Casimir bounds for Cr₆V₄ as a trivalent cage of 1 triangle, 3 quadrilaterals and 3 pentagons

Sites 1, 2, 4, 5, 6, 7 are Cr³⁺ (s = 3/2); sites 3, 8, 9, 10 are V⁴⁺ (s = 1/2). H = Σ J Sᵢ·Sⱼ over 15 bonds (model values, cm⁻¹):
J = 200 on 3–9, 8–9, 9–10
J = 10 on 1–2, 1–5, 1–6, 2–3, 2–8, 3–4, 4–5, 4–10, 5–6, 6–7, 7–8, 7–10
Bound E₀, the lowest of its 65,536 energies, by splitting H into solvable pieces.

Bounds are rounded outwards (lower ones down, upper ones up). Gaps, the slack and its shares come from the printed numbers.

If H is a sum of pieces, E₀ is at least the sum of their lowest eigenvalues. S(A) sums the spins on the sites A, so S(A)² = Σ s(s+1) + 2Σ Sᵢ·Sⱼ. Two such spins of sizes a and b, coupled to c (written a ⊗ b → c), have S(A)·S(B) = [c(c+1) − a(a+1) − b(b+1)]/2. Images are under the 6 symmetries generated by (3 8)(4 7)(5 6) and (1 5)(2 4)(8 10).

Minimizing each bond, E₀ ≥ −6×10×(3/2)×(3/2 + 1) − 6×10×(1/2)×(3/2 + 1) − 3×200×(1/2)×(1/2 + 1) = −750. That would need S₁·S(2,5,6) = −3×3.75 = −11.25, below its minimum −8.25.

A star is a site with some of its neighbours. A linear program shares the couplings among stars:
  5 S₁·S(2,5,6) ≥ −5×(3/2)×(9/2 + 1) = −41.25; likewise S₅·S(1,4,6) and S₆·S(1,5,7)
  5 S₂·S(1,3,8) ≥ −5×(3/2)×(5/2 + 1) = −26.25; likewise S₄·S(3,5,10) and S₇·S(6,8,10)
  5 S₃·S(2,4,9) ≥ −5×(1/2)×(7/2 + 1) = −11.25; likewise S₈·S(2,7,9) and S₁₀·S(4,7,9)
  195 S₉·S(3,8,10) ≥ −195×(1/2)×(3/2 + 1) = −243.75
Pairs in several pieces get their full J: 2×5 = 10 on 1–2, 1–5, 2–3; 195 + 5 = 200 on 3–9 (and pairs equivalent by symmetry). So E₀ ≥ −3×41.25 − 3×26.25 − 3×11.25 − 243.75 = −480. No weights do better: ⟨Sᵢ·Sⱼ⟩ = −41/12 on 1–2, 4–5, 6–7; −29/12 on 1–5, 1–6, 5–6; −11/12 on 2–3, 2–8, 3–4, 4–10, 7–8, 7–10; −5/12 on 3–9, 8–9, 9–10 obeys all such inequalities at this energy. But it makes S(1,5,6)² = 11.25 + 2×(−3×29/12) = −3.25, below its minimum 0.75.

Adding triangles:
  10 S₂·S(1,3,8) ≥ −10×(3/2)×(5/2 + 1) = −52.5; likewise S₄·S(3,5,10) and S₇·S(6,8,10)
  200 S₉·S(3,8,10) ≥ −200×(1/2)×(3/2 + 1) = −250
  5 S(1,5,6)² ≥ 5×(1/2)×(3/2) = 3.75
Subtract the squares' s(s+1) terms, 15×3.75 = 56.25. So E₀ ≥ −3×52.5 − 250 + 3.75 − 56.25 = −460. Bicliques such as S(2,9)·S(3,8) gain nothing.

S(A)², S(B)² and S(A)·S(B) commute, so mixed pieces are solvable too, bonded or not:
  1.5 S₁·S(2,5,6,9) + 0.25 S(2,5,6,9)² is least at 3/2 ⊗ 4 → 5/2: 1.5×(−7.5) + 0.25×20 = −6.25 [3 images]
  2.5 S₁·S(2,5,6) + 0.5 S(2,5,6)² is least at 3/2 ⊗ 7/2 → 2: 2.5×(−6.75) + 0.5×15.75 = −9 [3 images]
  −S(1,2)·S(4,7) + 1.5 S(1,2)² is least at 1 ⊗ 3 → 4: −3 + 1.5×2 = 0 [3 images]
  −0.5 S₂·S(5,6,9) + 0.25 S(5,6,9)² is least at 3/2 ⊗ 3/2 → 3: −0.5×2.25 + 0.25×3.75 = −0.1875 [3 images]
  10 S₃·S(2,4,9) + S(2,4,9)² is least at 1/2 ⊗ 5/2 → 2: 10×(−1.75) + 8.75 = −8.75 [3 images]
  190 S₉·S(3,8,10) ≥ −190×(1/2)×(3/2 + 1) = −237.5
  −3.5 S₉·S(1,2) + 1.5 S(1,2)² is least at 1/2 ⊗ 0 → 1/2: −3.5×0 + 1.5×0 = 0 [3 images]
  −0.5 S₂·S₉ ≥ −0.5×(3/2)×(1/2) = −0.375; likewise S₄·S₉ and S₇·S₉
Pairs in several pieces get their full J: 2×3 + 2.5 + 1.5 = 10 on 1–2; 1 + 0.5 − 0.5 − 1 = 0 on 1–4; 2×2.5 + 2×1.5 + 1 + 2×0.5 = 10 on 1–5; 1.5 + 4×0.5 − 3.5 = 0 on 1–9; 2 − 2×1 = 0 on 2–4; 2×2 + 0.5 − 2×0.5 − 3.5 = 0 on 2–9; 190 + 10 = 200 on 3–9 (and pairs equivalent by symmetry). Subtract the squares' s(s+1) terms, 32.25×3.75 + 4.5×0.75 = 124.3125. So E₀ ≥ −3×6.25 − 3×9 − 3×0.1875 − 3×8.75 − 237.5 − 3×0.375 − 124.3125 = −435.5.

Any state's mean energy bounds E₀ from above. A collinear state with 2, 4, 6, 9 down frustrates 1–5, 7–8, 7–10 and gives −3×50 − 5×22.5 − 4×7.5 + 2×7.5 + 22.5 = −255. In a coupled state Sᵢ acts as gᵢS(A) (projection theorem), with g = 1 at first. Joining A to B adds the energy K times the product S(A)·S(B), where K = Σ J gᵢgⱼ over the bonds between them:
  Align S(1,4) to 3: g = 1/2.
  Align S(2,5) to 3: g = 1/2.
  Align S(3,8,10) to 3/2: g = 1/3.
  S(3,8,10) with S₉, 3/2 ⊗ 1/2 → 1: product (2 − 3.75 − 0.75)/2 = −1.25, K = 3×200×(1/3) = 200, energy −250; g scales by (3.75 − 1.25)/2 = 5/4 and −1/4.
  S(3,8,9,10) with S₆, 1 ⊗ 3/2 → 5/2: product (8.75 − 2 − 3.75)/2 = 1.5, K = 0, energy 0; g scales by (2 + 1.5)/8.75 = 2/5 and 3/5.
  S(3,6,8,9,10) with S₇, 5/2 ⊗ 3/2 → 1: product (2 − 8.75 − 3.75)/2 = −5.25, K = 10×(3/5) + 2×10×(1/6) = 28/3, energy −49; g scales by (8.75 − 5.25)/2 = 7/4 and −3/4.
  S(2,5) with S(3,6…10), 3 ⊗ 1 → 3: product (12 − 12 − 2)/2 = −1, K = 2×10×(7/24)×(1/2) + 10×(1/2)×(21/20) = 49/6, energy −49/6; g scales by (12 − 1)/12 = 11/12 and 1/12.
  S(1,4) with S(2,3,5…10), 3 ⊗ 3 → 0: product (0 − 12 − 12)/2 = −12, K = 3×10×(11/24)×(1/2) + 10×(7/80)×(1/2) + 2×10×(7/288)×(1/2) = 68/9, energy −272/3.
So E₀ ≤ −250 − 49 − 49/6 − 272/3 = −2387/6, with S = 0.

method | certified E₀ | relative gap to −406.59
15 bonds | ≥ −750.00 | 84%
+ 40 stars | ≥ −480.00 | 18%
+ 1 triangle | ≥ −460.00 | 13%
+ 3 bicliques | ≥ −460.00 | 13%
22 pieces as above | ≥ −435.50 | 7.1%
best mixed pieces found (0.4 s) | ≥ −431.79 | 6.2%
SDP, ⟨O†O⟩ ≥ 0 for O linear in the spins (12 moments, <0.1 s) | ≥ −665.85 | 64%
SDP, O quadratic (178 moments, 0.2 s) | ≥ −415.16 | 2.1%
collinear | ≤ −255.00 | 37%
coupled | ≤ −397.83 | 2.2%
matrix-product state (40 multiplets kept, S = 0, 0.7 s) | ≤ −406.59 | 0

Uncertified ⟨Sᵢ·Sⱼ⟩, averaged over images, in the matrix-product state (coupled state in brackets): −3.15 (−2.88) on 1–2, −1.16 (−1.27) on 1–5, −0.48 (−0.39) on 2–3, −0.41 (−0.42) on 3–9. The last split's slack, −406.59 + 435.5 = 28.91, divides among its pieces by how far their means in that state (from unrounded correlations) exceed their minima:
piece | mean | minimum | share with images
10 S₃·S(2,4,9) + S(2,4,9)² | −5.44 | −8.75 | 34%
−S(1,2)·S(4,7) + 1.5 S(1,2)² | 1.4 | 0 | 15%
−3.5 S₉·S(1,2) + 1.5 S(1,2)² | 1.23 | 0 | 13%
2.5 S₁·S(2,5,6) + 0.5 S(2,5,6)² | −7.83 | −9 | 12%
1.5 S₁·S(2,5,6,9) + 0.25 S(2,5,6,9)² | −5.2 | −6.25 | 11%
−0.5 S₂·S(5,6,9) + 0.25 S(5,6,9)² | 0.57 | −0.1875 | 8%
190 S₉·S(3,8,10) | −236.0 | −237.5 | 5%
−0.5 S₂·S₉ | −0.13 | −0.375 | 3%
Rounding makes the shares total 101%.